An image state above a dielectric film

A film of thickness d = 10 and permittivity 3 lies on a substrate of permittivity 9, so v = 0.125/z + 0.09375Σ (−0.25)ⁿ⁻¹/(z + 10n) over n ≥ 1. In atomic units H = −½ d²/dz² + V on the continuum z > 0, with a hard wall at 0 and V = −v. Enclose E, the second level.

Bounds are rounded outwards (lower ones down, upper ones up), and coefficients so as to raise the parabola. Gaps and percentages come from the printed numbers.

Near 0, v ≈ 0.125/z + 0.008368, and far out v ≈ 0.2/z − 0.6/z². Since V ≥ −0.2/z, the Coulomb level with one node, n = 2, gives E ≥ −0.2²/(2·2²) = −1/200. V is concave in z², so it lies below the parabola −0.004239 + 0.0000003066z² that touches at z = 67. Its frequency is ω = √0.0000006132, so E ≤ −0.004239 + 3.5ω ≤ −0.001498.

Some values, each from the unrounded v:
z | z·v | V | parabola
1 | 0.133 | −0.133 | −0.00424
4 | 0.148 | −0.0371 | −0.00423
10 | 0.165 | −0.0165 | −0.00421
20 | 0.178 | −0.00889 | −0.00412
30 | 0.184 | −0.00612 | −0.00396
40 | 0.187 | −0.00468 | −0.00375
60 | 0.191 | −0.00318 | −0.00314
100 | 0.194 | −0.00194 | −0.00117
200 | 0.197 | −9.85e-4 | 0.00803

Temple's E ≥ ⟨H⟩ − variance/(ρ − ⟨H⟩) needs a floor ρ under all but two levels. Counting nodes in a staircase below V gives ρ = −0.00184.

Lehmann's and Ritz's bounds from z (1 + (α − 0.125)z)exp(−αz), with a geometric sequence of α chosen afresh in each row. The moments (uncertified) are Ritz's, and the variance is that of the mixture with the highest Temple bound. Gaps are relative to the binding at the best upper bound.
functions | first α | ratio | ⟨z⟩ | ⟨v⟩ | variance | lower | upper | gap/binding | seconds, given the α
2 | 0.089 | 1.3 | 37.5 | 0.00695 | 1.7e-8 | −0.0036997 | −0.0036903 | 0.0025 | 0.02
3 | 0.089 | 1.5 | 37.4 | 0.00697 | 7.7e-9 | −0.0036936 | −0.0036901 | 9.5e-4 | 0.02
4 | 0.08 | 1.3 | 38.2 | 0.00685 | 8.5e-10 | −0.00369252 | −0.00369234 | 4.9e-5 | 0.03
6 | 0.06 | 1.3 | 38.2 | 0.00686 | 1.2e-11 | −0.0036924067 | −0.0036924009 | 1.6e-6 | 0.03
9 | 0.04 | 1.3 | 38.2 | 0.00686 | 2.0e-13 | −0.003692402156 | −0.003692402064 | 2.5e-8 | 0.04

So −0.003692402156 ≤ E ≤ −0.003692402064. Half of the variance comes from z < 9.5 with two functions, and from z < 140 with 9. Relative to the binding energy, the earlier lower bound falls short of the best upper one by 35% (Coulomb). The state is bound by about 100 meV, 2.0 nm above the wall on average.

Some low levels:
level | parabola | lower | upper
1 | −0.00651 | −0.0119379 | −0.0119378
2 | −0.001498 | −0.0036925 | −0.0036924
3 | −0.000636 | −0.0017975 | −0.0017974
4 | −0.000347 | −0.0010624 | −0.0010623
The first two levels' upper bounds give binding energies in the ratio 3.2, against 4 for 1/z.